A quantum dot of ten unit cubes in three layers

Layer 1:
· · · ·
· · A ·
· B · ·

Layer 2:
C D · ·
· E F G
H I · ·

Layer 3:
· · · ·
· · J ·
· · · ·

Layers are stacked along z, with x to the right and y up the page. Bound the lowest eigenvalue λ of the continuum −∇² in the union of A to J, with ψ = 0 on its surface. How is the kinetic energy shared between the directions?

Bounds, including the ranges in percent, are rounded outwards (lower ones down, upper ones up). Gaps and those ranges come from the printed bounds.

Enlarging the dot lowers λ, so the enclosing 4×3×3 box gives λ ≥ π²(1/16 + 1/9 + 1/9) ≥ 2.810. The ball of the same volume 10, with a radius just under 1.3366, lies lower too (Faber–Krahn), so λ ≥ π²/1.3366² ≥ 5.524. Along a wall-to-wall chord of length ℓ, the kinetic energy is at least π²/ℓ² per unit probability. Summed over the axis-parallel chords through a point, 1/ℓ² is 1/9 + 1/4 + 1/4 = 11/18 in I; 1/9 + 1/9 + 1 = 11/9 in E and F; 1/9 + 1/4 + 1 = 49/36 in D; 1/9 + 1 + 1 = 19/9 in A, G and J; 1/4 + 1 + 1 = 9/4 in B, C and H. So λ ≥ 11π²/18 ≥ 6.031.

A plane section, which costs at least its own lowest level (certified separately), can replace two of the chords. Each cube then pays for its section and for the chord normal to it.

normal | sections and their lower bounds | a cheapest cube | λ ≥
x | BDEI 9.35; AFJ 10.96; C, G, H 19.73 | E: 9.35 + π²/9 | 10.44
y | AEFGJ 6.55; BHI 9.58; CD 12.33 | E: 6.55 + π²/9 | 7.64
z | CDEFGHI 7.36; A, B, J 19.73 | F: 7.36 + π²/9 | 8.45

The inscribed 1×1×3 box AFJ gives λ ≤ 19π²/9 ≤ 20.84. A better trial state mixes the normalized ground states of four boxes, each extended by zero: u₁ on AFJ (1×1×3, level 20.84), u₂ on DEI (1×3×1, level 20.84), u₃ on EFG (3×1×1, level 20.84) and u₄ on BI (1×1×2, level 22.21). Where they overlap, (∫uᵢuⱼ, ∫∇uᵢ·∇uⱼ) is (0.512, 6.19) for u₁u₃; (0.256, 3.10) for u₂u₃; (0.214, 2.89) for u₂u₄. These are rounded to the safe side, and ψ = 9u₁ + 5u₂ + 10u₃ + u₄ has ∫ψ² ≥ 326.9 and ∫|∇ψ|² ≤ 5768.35, so λ ≤ 17.65.

Hersch's method gives each shared face its own number p, and adds p∫ψ² over that face to the energy on one side and −p∫ψ² on the other, which changes nothing in total. Each cube then separates into intervals with these Robin coefficients at their ends (∞ at walls), and λ is at least the lowest cube's level. The table gives each interval's two coefficients and its ground state, with rounded constants and coordinates measured within the cube, and adds up the exact levels, each rounded down.

cube | x ends: ground state | y | z | level ≥
A | (∞, ∞): sin(πx) | (∞, ∞): sin(πy) | (∞, −2.4): sinh(2.36z) | 9.86 + 9.86 − 5.56 = 14.16
B | (∞, ∞): sin(πx) | (∞, ∞): sin(πy) | (∞, −2.4): sinh(2.36z) | 9.86 + 9.86 − 5.56 = 14.16
C | (∞, −2.4): sinh(2.36x) | (∞, ∞): sin(πy) | (∞, ∞): sin(πz) | −5.56 + 9.86 + 9.86 = 14.16
D | (2.4, ∞): sin(2.36(1−x)) | (−1.4, ∞): sinh(1.14(1−y)) | (∞, ∞): sin(πz) | 5.58 − 1.31 + 9.86 = 14.13
E | (∞, 0.4): sin(1.79x) | (−0.1, 1.4): sin(0.892(1−y) + 0.57) | (∞, ∞): sin(πz) | 3.20 + 0.79 + 9.86 = 13.85
F | (−0.4, 2.4): sin(0.783(1−x) + 0.32) | (∞, ∞): sin(πy) | (2.4, 2.4): cos(1.84z − 0.92) | 0.61 + 9.86 + 3.36 = 13.83
G | (−2.4, ∞): sinh(2.36(1−x)) | (∞, ∞): sin(πy) | (∞, ∞): sin(πz) | −5.56 + 9.86 + 9.86 = 14.16
H | (∞, −2.4): sinh(2.36x) | (∞, ∞): sin(πy) | (∞, ∞): sin(πz) | −5.56 + 9.86 + 9.86 = 14.16
I | (2.4, ∞): sin(2.36(1−x)) | (∞, 0.1): sin(1.63y) | (2.4, ∞): sin(2.36(1−z)) | 5.58 + 2.66 + 5.58 = 13.82
J | (∞, ∞): sin(πx) | (∞, ∞): sin(πy) | (−2.4, ∞): sinh(2.36(1−z)) | 9.86 + 9.86 − 5.56 = 14.16

Hence λ ≥ 13.82, set by I, which beats the planes' 10.44. Subdividing tightens this. Each row below uses the optimal p on its grid for the lower bound, and Rayleigh–Ritz with piecewise triquadratic functions for the upper one. Graded parts grow as 1:3:5 from both ends.

parts per side | numbers p | functions | lower | upper | gap/upper | time
1 | 9 | 19 | 13.91 | 16.03 | 13% | 10 ms
2 equal | 156 | 351 | 14.39 | 15.81 | 9.0% | 40 ms
4 equal | 1584 | 3871 | 14.98 | 15.64 | 4.2% | 0.5 s
4 graded | 1584 | 3871 | 15.16 | 15.60 | 2.8% | 0.4 s
6 graded | 5724 | 14399 | 15.34 | 15.57 | 1.5% | 2.1 s

Let T be the ground state's kinetic energy along one axis. Multiplying that term by t is the same as dividing lengths along the axis by √t, and the new level is at most 15.57 + (t − 1)T.

axis | t | lower | upper | hence
x | 0.64 | 13.69 | 14.07 | T ≤ 5.23
x | 1.44 | 16.45 | 16.92 | T ≥ 2.00
y | 0.64 | 12.41 | 12.74 | T ≤ 8.78
y | 1.44 | 17.10 | 17.58 | T ≥ 3.47
z | 0.64 | 12.74 | 13.14 | T ≤ 7.87
z | 1.44 | 17.07 | 17.48 | T ≥ 3.40

With 15.34 ≤ λ ≤ 15.57, T is 12% to 35% of λ along x (the best trial state has 22.6%), 22% to 58% of λ along y (the best trial state has 41.0%) and 21% to 52% of λ along z (the best trial state has 36.4%).